The Neumann gap of a polyomino of 22 squares

· · · · · A · · · ·
· · · · B C · · · ·
· · · · · D E F G ·
· · · H I J · · K L
· M · N O · · · · ·
· P Q R · · · · · ·
S T · U · · · · · ·
· V · · · · · · · ·

With ∂ψ/∂n = 0 on the boundary of these 22 unit squares, the continuum −∇² has λ₁ = 0. Bound λ₂. Where is its eigenfunction steepest?

Bounds are rounded outwards (lower ones down, upper ones up). Widths come from the printed bounds.

Let m be the mean of ψ on a square. Over adjacent pairs, Σ(m − m′)² ≤ ∫|∇ψ|², and the variance within the squares is at most ∫|∇ψ|²/π². Adding the variances between and within them gives 1/λ₂ ≤ 1/a + 1/π², where a is the gap of the squares' graph Laplacian.

Dropping NO leaves a tree. Join every pair of squares by its path. By Cauchy–Schwarz, 22/a is at most the largest total length of the paths through one link.

link | smaller side | sizes | each side's summed distances to it | total length
HI | HMNPQRSTUV | 10, 12 | 35, 40 | 10×12 + 12×35 + 10×40 = 940
IJ | ABCDEFGJKL | 10, 12 | 29, 46 | 10×12 + 12×29 + 10×46 = 928
HN | MNPQRSTUV | 9, 13 | 26, 52 | 9×13 + 13×26 + 9×52 = 923
DJ | ABCDEFGKL | 9, 13 | 20, 58 | 9×13 + 13×20 + 9×58 = 899
NR | MPQRSTUV | 8, 14 | 18, 65 | 8×14 + 14×18 + 8×65 = 884
QR | MPQSTV | 6, 16 | 11, 80 | 6×16 + 16×11 + 6×80 = 752
PQ | MPSTV | 5, 17 | 6, 96 | 5×17 + 17×6 + 5×96 = 667
DE | EFGKL | 5, 17 | 10, 76 | 5×17 + 17×10 + 5×76 = 635
EF | FGKL | 4, 18 | 6, 93 | 4×18 + 18×6 + 4×93 = 552
FG | GKL | 3, 19 | 3, 111 | 3×19 + 19×3 + 3×111 = 447
PT | STV | 3, 19 | 2, 114 | 3×19 + 19×2 + 3×114 = 437
CD | ABC | 3, 19 | 2, 86 | 3×19 + 19×2 + 3×86 = 353
GK | KL | 2, 20 | 1, 130 | 2×20 + 20×1 + 2×130 = 320
KL | L | 1, 21 | 0, 150 | 21 + 150 = 171
ST | S | 1, 21 | 0, 134 | 21 + 134 = 155
TV | V | 1, 21 | 0, 134 | 21 + 134 = 155
MP | M | 1, 21 | 0, 118 | 21 + 118 = 139
AC | A | 1, 21 | 0, 106 | 21 + 106 = 127
BC | B | 1, 21 | 0, 106 | 21 + 106 = 127
RU | U | 1, 21 | 0, 96 | 21 + 96 = 117
IO | O | 1, 21 | 0, 84 | 21 + 84 = 105

So a ≥ 11/470 and λ₂ ≥ 0.0233. The full Laplacian has the diagonal (1, 1, 3, 3, 2, 2, 2, 2, 3, 2, 2, 1, 1, 3, 2, 3, 2, 3, 1, 3, 1, 1). With 0.0369 taken off it, the pivots are 0.963, 0.963, 0.886, 1.84, 1.42, 1.26, 1.17, 1.96, 2.45, 0.604, 0.994, −0.043, 0.963, 2.46, 1.58, 1.92, 1.44, 1.76, 0.963, 1.14, 0.359, 0.00061. Only L's is negative, so a > 0.0369 and λ₂ ≥ 0.0367. From above, try a bilinear ψ with these corner values:

  ·   ·   ·   ·   ·  12  12   ·   ·   ·   ·
  ·   ·   ·   ·  12  12  12   ·   ·   ·   ·
  ·   ·   ·   ·  12  11  11  15  19  20   ·
  ·   ·   ·  −3  −1   5   9  15  20  21  22
  · −18 −18  −4  −3   1   5   ·  21  22  22
  · −18 −17 −10  −6  −3   ·   ·   ·   ·   ·
−20 −19 −17 −12 −11   ·   ·   ·   ·   ·   ·
−20 −20 −20 −12 −12   ·   ·   ·   ·   ·   ·
  · −21 −21   ·   ·   ·   ·   ·   ·   ·   ·

Summed from A to V, ∫|∇ψ|² = (0 + 4 + 6 + 136 + 160 + 124 + 12 + 28 + 208 + 192 + 12 + 4 + 4 + 168 + 148 + 16 + 226 + 120 + 4 + 34 + 4 + 6)/6 = 808/3, ∫ψ² = (5184 + 4972 + 4764 + 2980 + 5704 + 10774 + 14406 + 286 + 112 + 996 + 15882 + 17032 + 11344 + 1272 + 346 + 11350 + 7168 + 3480 + 14044 + 13012 + 4972 + 15132)/36 = 41303/9 and ∫ψ = 3/4. Without its mean, ψ gives λ₂ ≤ 0.0587. On triangles of diameter h, Crouzeix–Raviart elements with Liu's correction, and conforming linear ones, give these lower and upper bounds:

h | edges | lower | upper | width/upper | time
1 | 154 | 0.0436 | 0.0591 | 26% | 8 ms
1/2 | 572 | 0.0471 | 0.0534 | 12% | 20 ms
1/4 | 2200 | 0.0487 | 0.0513 | 5.1% | 30 ms
1/8 | 8624 | 0.04946 | 0.05045 | 2.0% | 0.2 s (also bounding λ₃ to λ₆)

As the last mesh also gives λ₃ ≥ 0.153, the level is simple. An accurate trial state spends these percentages of its kinetic energy in each square, uncertified:

 ·  ·  ·  ·  · <1  ·  ·  ·  ·
 ·  ·  ·  · <1  1  ·  ·  ·  ·
 ·  ·  ·  ·  · 10  9  6  2  ·
 ·  ·  ·  2 12 13  ·  ·  1 <1
 · <1  · 11  7  ·  ·  ·  ·  ·
 ·  3 12  9  ·  ·  ·  ·  ·  ·
<1  2  · <1  ·  ·  ·  ·  ·  ·
 · <1  ·  ·  ·  ·  ·  ·  ·  ·

I, J and Q take 37% of it, on 14% of the area.